H₄³⁺ as a triangle with a tail, lowest π state: a lower bound from the local energy, built term by term

An electron moves around these fixed nuclei, with positions (x, y, z) in bohr:
  1: charge 1 at (0.25, 0, 0)
  2: charge 1 at (−0.96, 0.7, 0)
  3: charge 1 at (−0.96, −0.7, 0)
  4: charge 1 at (1.68, 0, 0)
E is the lowest level that is odd in z. In atomic units, without the constant repulsion between the nuclei, H = −∇²/2 + V, where V is the sum over the nuclei of −(charge)/(distance from the nucleus). The lowest such state is χ = z times a positive function, as it has no nodes beyond those that its symmetry forces. Since ∇²χ = 0, ∇²(χf) = χΔf, where Δf = ∇²f + 2∇χ·∇f/χ.
A variational calculation with many Gaussians gives E ≈ −1.3148 (computed). The task is to prove a lower bound without a basis set.

Terms that are alike share a coefficient, and are written as sums:
  Σ is over all the nuclei
  Σ_A is over nucleus 1
  Σ_B is over nuclei 2 and 3
  Σ_C is over nucleus 4
  Σ_K is over the pairs (1, 2) and (1, 3), 1.4 apart
  Σ_L is over the pair (2, 3), 1.4 apart
  Σ_M is over the pair (1, 4), 1.4 apart
  Σ_T is over the triple (1, 2, 3)
Inside a sum, a, b and d are the electron's distances from the first, second and third nucleus. So |∇a| = 1 and Δa = 4/a, and c = ∇a·∇b is the cosine of the angle between the directions to the two nuclei. Also r² = x² + y² + z².

The local energy of φ = χ exp(−S) is
  W = Hφ/φ = V + ΔS/2 − |∇S|²/2.
For any state ψ of this symmetry, integration by parts gives ⟨ψ|H − W|ψ⟩ = ∫|∇ψ − ψ∇φ/φ|²/2 ≥ 0, so E ≥ inf W (Barta's inequality). Here S must be finite inside the region. It may have cusps, but no kink across a surface, which would add a delta function to W. W is concave in the coefficients of S, so optimizing them is a convex problem with one constraint for each configuration, and only a few constraints are active. Adding a multiple of f to S changes W at the rate Δf/2 − ∇S·∇f. It can raise the best bound by at most its coefficient times the sum of these rates, weighted by the active constraints' Lagrange multipliers. Limits are for ε → 0⁺. Where W diverges, the constraint is that its leading coefficient is not negative, and the rates are those of that coefficient. The rates use the printed coefficients. Multipliers and optimized values are only computed. The multipliers add up to 1, apart from those where W diverges, and negligible ones are left out. “Proved” means that W ≥ the bound was verified for all configurations by interval arithmetic on boxes, with 1/r as a coordinate far away, and with each pole bounded through its coefficient. Proved bounds are rounded down, and the gaps and their percentages come from the bounds and E as printed.

Start with S = α Σ_A(a) + β Σ_B(a) + γ Σ_C(a), a product of orbitals on all the nuclei. W's poles at the nuclei must not be negative, so α ≥ 1/2, β ≥ 1/2 and γ ≥ 1/2. But far away all the ∇a are parallel, so |∇S|² tends to at least 4, and the best bound is only −2. S needs each cusp only near its own nucleus.

Each new term comes from a scan of simple ones, with additive constants sized from the variational calculation. Every candidate in turn is added, with all the coefficients roughly optimized, and one is picked by how close its bound comes to the computed E, with a penalty for a long formula. The other candidates shown are sampled afterwards, favouring those that gain, but leaving out any that beat it or nearly tie. Pairs of the candidates shown are tried too, though some may be skipped. A pair is kept only if it looks clearly better than those tried that include the term picked and have no tiny coefficient. The search also tries dropping a term that it added earlier, or changing any additive constant in it. These tries are reported only when they are adopted.

Round 1. About 240 candidates are tried for a term δf, including these:
  f = y²/(1 + r²)², Δf = 2/(1 + r²)² − 36y²/(1 + r²)³ + 24r²y²/(1 + r²)⁴.
  f = ln(Σ(exp(−0.6a))), for which, with m for the sum, ∇m = Σ((−0.6 exp(−0.6a))∇a), Δm = Σ((0.36 − 2.4/a) exp(−0.6a)) and Δf = Δm/m − |∇m|²/m².
  f = Σ_B(ln(0.5 + a)), Δf = Σ_B(4/(a(0.5 + a)) − 1/(0.5 + a)²).
  f = Σ_B(ln(2 + a)), Δf = Σ_B(4/(a(2 + a)) − 1/(2 + a)²).
  f = Σ_M(a/(2 + b)), Δf = Σ_M(4/(a(2 + b)) − 4a/(b(2 + b)²) − 2c/(2 + b)² + 2a/(2 + b)³).
  f = Σ_M((a − b)²/(a + b)²), Δf = Σ_M(8(a − b)/(a(a + b)²) − 8(a − b)/(b(a + b)²) + 4(1 − c)/(a + b)² − 8(a − b)²/(a(a + b)³) − 8(a − b)²/(b(a + b)³) + 12(1 + c)(a − b)²/(a + b)⁴).
With all the coefficients optimized again:
  f | best δ | bound
  y²/(1 + r²)² | no gain (meaning under about 1% of what is left to gain)
  ln(Σ(exp(−0.6a))) | −1.2 | −1.339
  Σ_B(ln(0.5 + a)) | 0.047 | −1.803
  Σ_B(ln(2 + a)) | 0.27 | −1.805
  Σ_M(a/(2 + b)) | −1.0 | −1.902
  Σ_M((a − b)²/(a + b)²) | −0.20 | −1.589
Keep ln(Σ(exp(−0.6a))), so that S = α Σ_A(a) + β Σ_B(a) + γ Σ_C(a) + δ ln(Σ(exp(−0.6a))).
With δ = −1.17, γ = 0.156, β = 0.212 and α = 0.194, E ≥ −1.339 is proved, which leaves a gap of 0.024 to the computed E.
At the optimum, the active constraints are:
  (1) (0.28, 0, 1.48), 1.5 from nucleus 1: multiplier 0.718
  (2) (−2.2, 0.6, 0), 1.2 from nucleus 2: multiplier 0.26
  (3) (2.6, 0, 0), 0.92 from nucleus 4: multiplier 0.02
  (4) (0.32, 0, 0), 0.070 from nucleus 1: multiplier 0.002

Round 2. About 180 candidates are tried for a term ηf, including these:
  f = ln(Σ(a)), for which, with m for the sum, ∇m = Σ((1)∇a), Δm = Σ(4/a) and Δf = Δm/m − |∇m|²/m².
  f = Σ_M((a − b)²), Δf = Σ_M(20 − 8a/b − 8b/a − 4c).
  f = Σ_A(ln(2 + a)), Δf = Σ_A(4/(a(2 + a)) − 1/(2 + a)²).
One more from the sample is left out, because its weighted sum of rates is unreliable.
With all the coefficients optimized again:
  f | rates at (1), (2), (3), (4) | weighted sum | best η | bound
  ln(Σ(a)) | −0.035, −0.21, −0.23, 7.1 | −0.070 | −0.27 | −1.3231
  Σ_M((a − b)²) | 0.71, −0.76, −3.8, −62 | 0.11 | no gain
  Σ_A(ln(2 + a)) | 0.0059, −0.15, −0.17, 13 | −0.012 | −0.71 | −1.3291
Keep ln(Σ(a)), so that S = α Σ_A(a) + β Σ_B(a) + γ Σ_C(a) + δ ln(Σ(exp(−0.6a))) + η ln(Σ(a)).
With η = −0.27, δ = −1.32, γ = 0.125, β = 0.197 and α = 0.277, E ≥ −1.3234 is proved, which leaves a gap of 0.0086.
At the optimum, the active constraints are:
  (1) (0.33, 0, 1.42), 1.4 from nucleus 1: multiplier 0.59
  (2) (−2.6, 0, 0), 1.8 from nuclei 2 and 3: multiplier 0.25
  (3) (3.1, 0, 0), 1.4 from nucleus 4: multiplier 0.1
  (4) (−0.6, 0, 0), 0.79 from nuclei 2 and 3: multiplier 0.06

Round 3. About 170 candidates are tried for a term ζf, including these:
  f = x²/(10 + r²), Δf = 2/(10 + r²) − 18x²/(10 + r²)² + 8r²x²/(10 + r²)³.
  f = Σ_T(ln(a + b + d)).
  f = Σ_K(ln(1 + ab)), Δf = Σ_K(4a/(b(1 + ab)) + 4b/(a(1 + ab)) + 2c/(1 + ab) − a²/(1 + ab)² − b²/(1 + ab)² − 2abc/(1 + ab)²).
  f = Σ_M((a − b)⁴), Δf = Σ_M(16(a − b)³/a − 16(a − b)³/b + 24(1 − c)(a − b)²).
  f = Σ_K((a − b)²/(a + b)²), Δf = Σ_K(8(a − b)/(a(a + b)²) − 8(a − b)/(b(a + b)²) + 4(1 − c)/(a + b)² − 8(a − b)²/(a(a + b)³) − 8(a − b)²/(b(a + b)³) + 12(1 + c)(a − b)²/(a + b)⁴).
With all the coefficients optimized again:
  f | rates at (1), (2), (3), (4) | weighted sum | best ζ | bound
  x²/(10 + r²) | 0.064, −0.38, −0.37, 0.037 | −0.092 | −0.041 | −1.3209
  Σ_T(ln(a + b + d)) | −0.079, −0.26, −0.29, 3.1 | 0.045 | 0.021 | −1.3227
  Σ_K(ln(1 + ab)) | −0.066, −0.84, −1.1, 3.9 | −0.12 | −0.019 | −1.3215
  Σ_M((a − b)⁴) | 1.2, −2.7, −8.3, −17 | −1.8 | −0.0029 | −1.3202
  Σ_K((a − b)²/(a + b)²) | 0.090, 0.0066, 0.031, 2.1 | 0.18 | 0.011 | −1.3214
Keep Σ_M((a − b)⁴), so that S = α Σ_A(a) + β Σ_B(a) + γ Σ_C(a) + δ ln(Σ(exp(−0.6a))) + η ln(Σ(a)) + ζ Σ_M((a − b)⁴).
With ζ = −0.003, η = −0.31, δ = −1.27, γ = 0.122, β = 0.1987 and α = 0.317, E ≥ −1.3204 is proved, which leaves a gap of 0.0056.
At the optimum, the active constraints are:
  (1) (0.15, 0, 1.27), 1.3 from nucleus 1: multiplier 0.51
  (2) (−2.5, 1.1, 0), 1.6 from nucleus 2: multiplier 0.23
  (3) (2.1, 1.7, 0), 1.8 from nucleus 4: multiplier 0.21
  (4) (−0.8, 0, 0), 0.72 from nuclei 2 and 3: multiplier 0.05

Round 4. About 160 candidates are tried for a term κf, including these:
  f = Σ_A(ln(3 + a²)), Δf = Σ_A(10/(3 + a²) − 4a²/(3 + a²)²).
  f = Σ_L(ab/(0.5 + a + b)), Δf = Σ_L(4a/(b(0.5 + a + b)) + 4b/(a(0.5 + a + b)) + 2c/(0.5 + a + b) − 2a(3 + c)/(0.5 + a + b)² − 2b(3 + c)/(0.5 + a + b)² + 4ab(1 + c)/(0.5 + a + b)³).
  f = √(1 + r²), Δf = 5/√(1 + r²) − r²/((1 + r²)√(1 + r²)).
  f = Σ_L(ln(a + b)), Δf = Σ_L(4/(a(a + b)) + 4/(b(a + b)) − 2(1 + c)/(a + b)²).
  f = ln(Σ(1/(10 + a²))), for which, with m for the sum, ∇m = Σ((−2a/(10 + a²)²)∇a), Δm = Σ(8a²/(10 + a²)³ − 10/(10 + a²)²) and Δf = Δm/m − |∇m|²/m².
  f = Σ_M(1/(a² + b²)), Δf = Σ_M(−20/(a² + b²)² + 8a²/(a² + b²)³ + 8b²/(a² + b²)³ + 16abc/(a² + b²)³).
  f = Σ_T(1/(a + b + d)).
With all the coefficients optimized again:
  f | rates at (1), (2), (3), (4) | weighted sum | best κ | bound
  Σ_A(ln(3 + a²)) | 0.32, −0.43, −0.36, 0.87 | 0.032 | 0.034 | −1.3195
  Σ_L(ab/(0.5 + a + b)) | 0.065, −0.16, −0.36, 0.86 | −0.036 | −0.029 | −1.3191
  √(1 + r²) | 0.45, −0.65, −0.58, 1.5 | 0.033 | 0.040 | −1.3194
  Σ_L(ln(a + b)) | −0.020, −0.28, −0.25, 4.0 | 0.073 | no gain
  ln(Σ(1/(10 + a²))) | −0.110, 0.135, 0.134, −0.368 | −0.015 | −0.13 | −1.3192
  Σ_M(1/(a² + b²)) | 0.054, 0.025, 0.095, −0.0022 | 0.053 | no gain
  Σ_T(1/(a + b + d)) | 0.023, 0.055, 0.032, −1.2 | −0.029 | −0.0061 | −1.3201
Keep Σ_L(ab/(0.5 + a + b)), so that S = α Σ_A(a) + β Σ_B(a) + γ Σ_C(a) + δ ln(Σ(exp(−0.6a))) + η ln(Σ(a)) + ζ Σ_M((a − b)⁴) + κ Σ_L(ab/(0.5 + a + b)).
With κ = −0.03, ζ = −0.0022, η = −0.317, δ = −1.29, γ = 0.12, β = 0.204 and α = 0.3137, E ≥ −1.3193 is proved, which leaves a gap of 0.0045.
At the optimum, the active constraints are:
  (1) (0.2, 0, 1.3), 1.3 from nucleus 1: multiplier 0.44
  (2) (−2.6, 1.2, 0), 1.7 from nucleus 2: multiplier 0.27
  (3) (1.9, 2.1, 0), 2.1 from nucleus 4: multiplier 0.14
  (4) (0.55, 1.13, 0), 1.2 from nucleus 1: multiplier 0.12
  (5) (−0.7, 0, 0), 0.75 from nuclei 2 and 3: multiplier 0.03
  (6) (ε − 0.96, 0.7, 0), on nucleus 2: εW → 2β − 0.583δ + 0.362η + 1.47κ − 1 (to three digits), multiplier 0.025

Round 5. About 160 candidates are tried for a term νf, including these:
  f = Σ_K(1/(3 + ab)), Δf = Σ_K(−4a/(b(3 + ab)²) − 4b/(a(3 + ab)²) − 2c/(3 + ab)² + 2a²/(3 + ab)³ + 2b²/(3 + ab)³ + 4abc/(3 + ab)³).
  f = Σ_K(1/(10 + ab)), Δf = Σ_K(−4a/(b(10 + ab)²) − 4b/(a(10 + ab)²) − 2c/(10 + ab)² + 2a²/(10 + ab)³ + 2b²/(10 + ab)³ + 4abc/(10 + ab)³).
  f = Σ_L(ln(1 + (a − b)²)), Δf = Σ_L(8(a − b)/(a(1 + (a − b)²)) − 8(a − b)/(b(1 + (a − b)²)) + 4(1 − c)/(1 + (a − b)²) + 8(a − b)²(c − 1)/(1 + (a − b)²)²).
  f = Σ_M(ab/(a + b)), Δf = Σ_M(4a/(b(a + b)) + 4b/(a(a + b)) + 2c/(a + b) − 2a(3 + c)/(a + b)² − 2b(3 + c)/(a + b)² + 4ab(1 + c)/(a + b)³).
  f = Σ_A(ln(0.5 + a)), Δf = Σ_A(4/(a(0.5 + a)) − 1/(0.5 + a)²).
With all the coefficients optimized again:
  f | rates at (1), (2), (3), (4), (5), (6) | weighted sum | best ν | bound
  Σ_K(1/(3 + ab)) | −0.00519, 0.106, 0.0811, −0.0435, −0.489, −0.311 | 0.010 | 0.048 | −1.3188
  Σ_K(1/(10 + ab)) | −0.0123, 0.0258, 0.0276, −0.0193, −0.0616, −0.0280 | 0.00055 | no gain
  Σ_L(ln(1 + (a − b)²)) | 0.56, −0.23, −0.25, −0.72, 3.5, −1.9 | 0.12 | no gain
  Σ_M(ab/(a + b)) | 0.16, −0.45, −0.23, 0.27, 0.88, 0 | −0.025 | −0.025 | −1.3187
  Σ_A(ln(0.5 + a)) | 0.074, −0.26, −0.25, 0.20, 0.98, 0 | −0.019 | −0.066 | −1.3184
Keep Σ_A(ln(0.5 + a)), so that S = α Σ_A(a) + β Σ_B(a) + γ Σ_C(a) + δ ln(Σ(exp(−0.6a))) + η ln(Σ(a)) + ζ Σ_M((a − b)⁴) + κ Σ_L(ab/(0.5 + a + b)) + ν Σ_A(ln(0.5 + a)).
With ν = −0.07, κ = −0.04, ζ = −0.002, η = −0.27, δ = −1.366, γ = 0.092, β = 0.181 and α = 0.3475, E ≥ −1.3186 is proved, which leaves a gap of 0.0038.
At the optimum, the active constraints are:
  (1) (−0.4, 0, 2.1), 2.2 from nucleus 1: multiplier 0.37
  (2) (0.41, 1.05, 0), 1.1 from nucleus 1: multiplier 0.31
  (3) (−2.6, 0, 0), 1.8 from nuclei 2 and 3: multiplier 0.27
  (4) (1.1, 0, 0), 0.58 from nucleus 4: multiplier 0.03
  (5) (−0.7, 0.2, 0), 0.56 from nucleus 2: multiplier 0.02
  (6) (ε − 0.96, 0.7, 0), on nucleus 2: εW → 2β − 0.583δ + 0.362η + 1.47κ − 1 (to three digits), multiplier 0.0029

Round 6. About 150 candidates are tried for a term τf, including these:
  f = Σ_K((a − b)²), Δf = Σ_K(20 − 8a/b − 8b/a − 4c).
  f = Σ_C(√(10 + a²)), Δf = Σ_C(5/√(10 + a²) − a²/((10 + a²)√(10 + a²))).
  f = Σ_M(ab/(2 + a + b)), Δf = Σ_M(4a/(b(2 + a + b)) + 4b/(a(2 + a + b)) + 2c/(2 + a + b) − 2a(3 + c)/(2 + a + b)² − 2b(3 + c)/(2 + a + b)² + 4ab(1 + c)/(2 + a + b)³).
One more from the sample is left out, because its weighted sum of rates is unreliable.
With all the coefficients optimized again:
  f | rates at (1), (2), (3), (4), (5), (6) | weighted sum | best τ | bound
  Σ_K((a − b)²) | 0.80, −0.82, −2.0, −7.2, 3.7, −5.6 | −0.66 | −0.0026 | −1.3172
  Σ_C(√(10 + a²)) | −0.18, 0.52, −0.72, 0.88, 0.40, 0 | −0.065 | −0.012 | −1.3177
  Σ_M(ab/(2 + a + b)) | −0.17, 0.34, −0.38, 0.77, 0.70, 0 | −0.023 | −0.048 | −1.3173
Keep Σ_K((a − b)²), so that S = α Σ_A(a) + β Σ_B(a) + γ Σ_C(a) + δ ln(Σ(exp(−0.6a))) + η ln(Σ(a)) + ζ Σ_M((a − b)⁴) + κ Σ_L(ab/(0.5 + a + b)) + ν Σ_A(ln(0.5 + a)) + τ Σ_K((a − b)²).
With τ = −0.0025, ν = −0.078, κ = −0.048, ζ = −0.0014, η = −0.249, δ = −1.288, γ = 0.104, β = 0.1981 and α = 0.3471, E ≥ −1.3174 is proved, which leaves a gap of 0.0026.

In all, S = 0.3471 Σ_A(a) + 0.1981 Σ_B(a) + 0.104 Σ_C(a) − 1.288 ln(Σ(exp(−0.6a))) − 0.249 ln(Σ(a)) − 0.0014 Σ_M((a − b)⁴) − 0.048 Σ_L(ab/(0.5 + a + b)) − 0.078 Σ_A(ln(0.5 + a)) − 0.0025 Σ_K((a − b)²)
gives E ≥ −1.3174. The gap is 0.20% of the binding energy, −E.